Boundary terms in a cluster bound for the periodic Anderson model on the honeycomb lattice with second-neighbour bonds at n = 2

Spin-½ electrons move on an infinite two-dimensional lattice with sites A and B in each cell. Each site i also has a second orbital, labelled i′. Each cell's bonds, with the far end's cell offset in brackets, are of two types:
  α (first neighbours): A–B, B–A(1,0), B–A(0,1), with t = 1
  β (second neighbours): A–A(1,0), B–B(1,0), A–A(0,1), B–B(0,1), A–A(1,−1), B–B(1,−1), with t = −0.2
Each site has nine bonds.

  H = −Σ_bonds t T_ij + Σ_sites [U₂ d_i′ − v T_ii′],

with T_ij = Σ_σ (c†_iσ c_jσ + h.c.), n_i = n_i↑ + n_i↓ and d_i = n_i↑ n_i↓. Here U₂ = 4 and v = 0.75. There are n = 2 electrons per site, or 4 per cell, and e is the ground-state energy per site.

Take the cluster A00 B00 A01, with sites numbered 1 to 3 in that order. Sites are named by position, so B10 is site B of cell (1,0). Which equalities between the means of equivalent operators raise its lower bound on e most, starting from equal weights?

Bounds are rounded outwards (lower ones down, upper ones up). Gaps and percentages come from the printed numbers.

Averaging a ground state over the lattice's symmetries keeps its energy and gives equivalent terms equal means. All sites are equivalent. So if a cluster operator h has the same total coefficient, for each type of term, as one cell of H − μ Σ (n_i + n_i′), then 2e − 4μ = ⟨h⟩, which is at least the lowest level λ of h over all sectors of particle number and Sᶻ. Each bound has its own best μ, and a cluster's means refer to a mixture of the lowest states of h with the right density. The cluster has the bonds α 12 23, β 13. Equal weights give
  h = −0.5(T_11′ + T_22′ + T_33′) − 1.5(T_12 + T_23) + 1.2 T_13 + (8/3)(d_1′ + d_2′ + d_3′) − μ[(2/3)(n_1 + n_1′ + n_2 + n_2′ + n_3 + n_3′)],
and e ≥ −3.06706 at μ ≈ 0.19. The largest sector has 400 states. Some of the means that should agree are (uncertified)
  T_11′ 0.709, T_22′ 0.564;
  n_1 1.304, n_2 1.246;
  n_1′ 0.679, n_2′ 0.789.

Upper bounds come from trial states. Uncorrelated sites, filled at random so as to minimize just the on-site terms, have energy about −1.17491. A Hartree–Fock state (local spins up to 0.38 per orbital, hardly any net spin) gives e ≤ −1.91924. Separate strips holding 4/9 of the bonds, in matrix-product states of bond dimension 50, give e ≤ −1.74371. A gap is the distance from a lower bound to −1.91924, relative to the energy −1.17491 + 1.91924 = 0.74433 gained over the uncorrelated sites.

If operators F and G are equivalent in the lattice, a multiple of F − G may be added to h, and the best one forces ⟨F⟩ = ⟨G⟩. Below, operators are averaged over the permutations generated by (1 3). We write S_i for the spin at i, X_ij = Σ_σ (c†_iσ c_jσ + h.c.) n_i,−σ, S_ij = ½ c†_i σ c_j + h.c. (σ being the Pauli matrices) and R_kij = c†_k↑ c†_k↓ (c_i↓ c_j↑ + c_j↓ c_i↑) + h.c. For the five types of operator whose means disagree most, among simple ones on up to three orbitals, imposing just the most violated relation gives
  n_1 n_2′ − n_1′ n_2, with mean 0.180: e ≥ −3.06540;
  n_1 n_2 n_2′ − n_1 n_1′ n_2, with mean 0.175: e ≥ −3.06594;
  n_2′ T_11′ − n_1′ T_22′, with mean 0.175: e ≥ −3.06463;
  T_11′ − T_22′, with mean 0.145: e ≥ −3.06431;
  n_2 T_11′ − n_1 T_22′, with mean 0.140: e ≥ −3.06555.
Each step below makes such trials and keeps the best, reoptimizing all coefficients. An arrow is a translation, and ~ another symmetry.
step | F | G | their sites | ⟨F⟩, ⟨G⟩ before | both after | lower bound | its rise as a share of the starting gap
1 | T_11′ | T_22′ | A00 ~ B00 | 0.709, 0.564 | 0.658 | −3.06431 | 0.2%
2 | n_1 | n_2 | A00 ~ B00 | 1.312, 1.238 | 1.286 | −3.06121 | 0.3%
3 | S_1′·S_12′ | S_2′·S_1′2 | A00 B00 ~ B00 A00 | 0.231, 0.194 | 0.212 | −3.05999 | 0.1%
4 | R_1′22′ | R_2′11′ | A00 B00 ~ B00 A00 | −0.011, −0.018 | −0.014 | −3.05989 | 0.01%
5 | X_1′2′ | X_2′1′ | A00 B00 ~ B00 A00 | −0.068, −0.077 | −0.071 | −3.05984 | 0.004%

At step 2 the largest mismatch, 0.077 between n_1 n_1′ and n_2 n_2′, would have gained 0.00058, against 0.00310 for the one kept. Steps 3, 4 and 5 bring in operators that h did not contain. Rounded to three decimals, the final certificate, at μ = 0.209, adds to h
  0.103(T_11′ − T_22′) + 0.189(n_1 − n_2) + 0.144(S_1′·S_12′ − S_2′·S_1′2) + 0.081(R_1′22′ − R_2′11′) + 0.02(X_1′2′ − X_2′1′).
With 0, 1, 2, … electrons the lowest levels are about 0.00, −2.00, −3.99, −5.40, −6.79, −6.951, −6.956, −6.80, −4.78, −2.34, 0.18, 3.22, 6.33. The proved minimum gives e ≥ [−6.95568 + 0.209 × 4]/2 = −3.05984.

Optimizing the weights of H's terms imposes 4 relations and gives −3.06043. Whole families (on any orbitals, primed or not), with P_ij = c†_i↑ c†_i↓ c_j↓ c_j↑ + h.c. and Y_ij = Σ_σ (c†_iσ c_jσ + h.c.)(n_i,−σ − n_j,−σ)², add to that:
family | more relations | lower bound | share of that gap closed
+ the families on up to two orbitals together | 24 | −3.05972 | 0.1%
+ the families on up to three orbitals together | 62 | −3.05971 | 0.1%
The families S_k·S_ij, X_ij, S_i·S_j, n_k S_i·S_j, d_k S_i·S_j, n_k T_ij, n_i n_j, n_k n_i n_j, d_k T_ij, n_i d_j, R_kij, d_i d_j, Y_ij, T_ij, P_ij and d_i, with 62 relations in all, gain next to nothing alone and have no row. The last row took 0.3 s from a warm start, and the five chosen relations reach 98% of its gain over their starting point.

The gap 1.14047 of the best bound splits among the terms of H by the difference of their uncertified means:
term | coefficient per site | mean in the bound | in the best trial state | part of the gap
d_i′ | 4 | 0.0091 | 0.0182 | 0.036
T_ii′ | −0.75 | 0.6583 | 0.8115 | −0.115
T_ij on α bonds | −1.5 | 1.2392 | 0.8720 | 0.551
T_ij on β bonds | 0.6 | −1.2393 | −0.1254 | 0.668

Result: −3.05971 ≤ e ≤ −1.91924, a gap of 153%. The lower bound comes from adding the families on up to three orbitals together, by a separate certificate that is not shown.